Free energy of the Ising model with couplings of both signs on the square lattice with axial second neighbours

The infinite square lattice with axial second neighbours has a site at each integer (x,y). Sites that differ by (1,0) or (0,1) share a bond of type 1, and those that differ by (2,0) share a bond of type 2. Each site has a spin + or −, and δᵢⱼ is 1 for equal spins and 0 otherwise. The Boltzmann weight has a factor (1/2)^δᵢⱼ for each bond of type 1 and (6/5)^δᵢⱼ for each bond of type 2. Up to a shift of the energy's zero, that is H = −ΣJσᵢσⱼ with βJ₁ = −0.347 and βJ₂ = 0.091. Z sums these weights on a box of N sites with free boundaries. Bound p = lim (ln Z)/N, which is −βf per site.

Bounds are rounded outwards (lower ones down, upper ones up). Gaps and percentages come from the printed numbers, unless stated otherwise.

Label sublattices by x + y mod 2, and give the states +, − independent probabilities (15/16, 1/16) on sublattice 0; (1/16, 15/16) on sublattice 1. By Gibbs–Bogoliubov, p is at least any state's entropy plus its mean log weight, here 0.2338 + (15/64) ln(1/2) + (113/128) ln(6/5), so p ≥ 0.2322.

Order the sites by y, then x, and write the weight as a product of one factor W per site, which depends on that site and on a few earlier ones, its shield. Summing over the last site turns its W into a number R(shield), and so on backwards, so each site multiplies Z by between min R and max R. Moving a positive factor from some sites in one W to their translates in another leaves p unchanged, and can make R more even. Site 0 is the origin, and its shield is the first k of 1, 2, … = (−1,0), (−2,0), (0,−1), (1,−1), (2,−1), (3,−1), (4,−1), (−3,0), (5,−1), (−4,0), (6,−1), (−5,0), (7,−1). Shield states are listed up to reversing all spins.

With nothing moved, only the sites that interact with site 0 matter.
W = (1/2)^(δ₀₁ + δ₀₃) · (6/5)^δ₀₂, so R(+++) = 3/10 + 1 = 13/10, R(++−) = R(+−−) = 3/5 + 1/2 = 11/10, R(+−+) = 1/4 + 6/5 = 29/20.
Hence 11/10 ≤ e^p ≤ 29/20, and 0.095 ≤ p ≤ 0.372.

At k = 4, move factors from 1,3 to 0,4 and 3,4 to 1,0.
W = (1/2)^(δ₀₁ + δ₀₃) · (6/5)^δ₀₂ · (9/7)^(δ₀₄ − δ₁₃) · (8/9)^(δ₀₁ − δ₃₄), so R(++++) = 47/40, R(+++−) = 163/135, R(++−+) = 83/70, R(++−−) = 741/560, R(+−++) = 13/10, R(+−+−) = 14/81 + 6/5 = 556/405, R(+−−+) = 4/7 + 3/5 = 41/35, R(+−−−) = 383/280.
Hence 41/35 ≤ e^p ≤ 556/405, and 0.158 ≤ p ≤ 0.317.

At k = 5, move factors from 1,2 to 0,1; 1,3 to 0,4; 1,4 to 0,5; 2,3 to 0,5 and 3,4 to 1,0.
W = (1/2)^(δ₀₁ + δ₀₃) · (6/5)^δ₀₂ · (10/11)^(δ₀₁ − δ₁₂) · (45/34)^(δ₀₄ − δ₁₃) · (21/23)^(δ₀₅ − δ₁₄) · (30/31)^(δ₀₅ − δ₂₃) · (19/21)^(δ₀₁ − δ₃₄), so R(+++++) = 0.300 + 1.040 = 1.340, R(++++−) = 1.258, R(+++−+) = 1.324, R(+++−−) = 1.216, R(++−++) = 1.298, R(++−+−) = 1.319, R(++−−+) = 1.335, R(++−−−) = 1.311, R(+−+++) = 1.317, R(+−++−) = 1.219, R(+−+−+) = 1.337, R(+−+−−) = 0.1554 + 1.0603 ≈ 1.216, R(+−−++) = 1.223, R(+−−+−) = 1.216, R(+−−−+) = 1.322, R(+−−−−) = 1.271.
Hence, rounding outwards, 1.215 ≤ e^p ≤ 1.340, and 0.194 ≤ p ≤ 0.293.

Next, arbitrary moved factors are optimized for each side separately, the lower one by a local search. The upper bound is then the Markov entropy decomposition, which replaces the entropy per site by that of a site given its shield. Gaps are relative to Δ = p − 0.0912, the gain over uniformly random states, which is 0.163 at the midpoint of the best bounds.
k | shield states | p ≥ | p ≤ | gap/Δ | time
3 | 4 | 0.095 | 0.353 | 158% | 0.06 s
4 | 8 | 0.159 | 0.311 | 93% | 0.05 s
5 | 16 | 0.202 | 0.287 | 52% | 0.06 s
6 | 32 | 0.223 | 0.275 | 32% | 0.07 s
7 | 64 | 0.233 | 0.270 | 23% | 0.09 s
9 | 256 | 0.240 | 0.265 | 15% | 0.2 s
11 | 1,024 | 0.245 | 0.262 | 10% | 0.6 s
13 | 4,096 | 0.247 | 0.261 | 8.6% | 13 s

The table's lower bounds first beat the product state's at k = 7. The Bethe approximation, 0.2460, lies 0.61% of Δ below the best lower bound. At k = 9, the upper bound is 0.372 with nothing moved, no better with one-site factors, 0.268 with pairs, no better with triples and 0.265 with four-site factors, as with all factors. Leaving one site that doesn't interact with site 0 out of the k = 9 shield raises the unrounded upper bound by these shares of Δ: (1,−1) 26%, (2,−1) 17%, (3,−1) 11%, (4,−1) 4.9%, (−3,0) 2.5%, (5,−1) 2.0%.

The local distribution that attains the k = 13 upper bound has, uncertified, ⟨δᵢⱼ⟩ = 0.200 on type 1 and ⟨δᵢⱼ⟩ = 0.761 on type 2, against 0.117 and 0.883 in the product state. With the weight (6/5)^(δᵢⱼ) changed to w^(δᵢⱼ), w = 9/10 gives p ≤ 0.073 and w = 8/5 gives p ≤ 0.505. As p is convex in ln w, with slope ⟨δᵢⱼ⟩ on type 2, chords to p ≥ 0.247 prove 0.60 ≤ ⟨δᵢⱼ⟩ ≤ 0.90, averaged over bonds of type 2.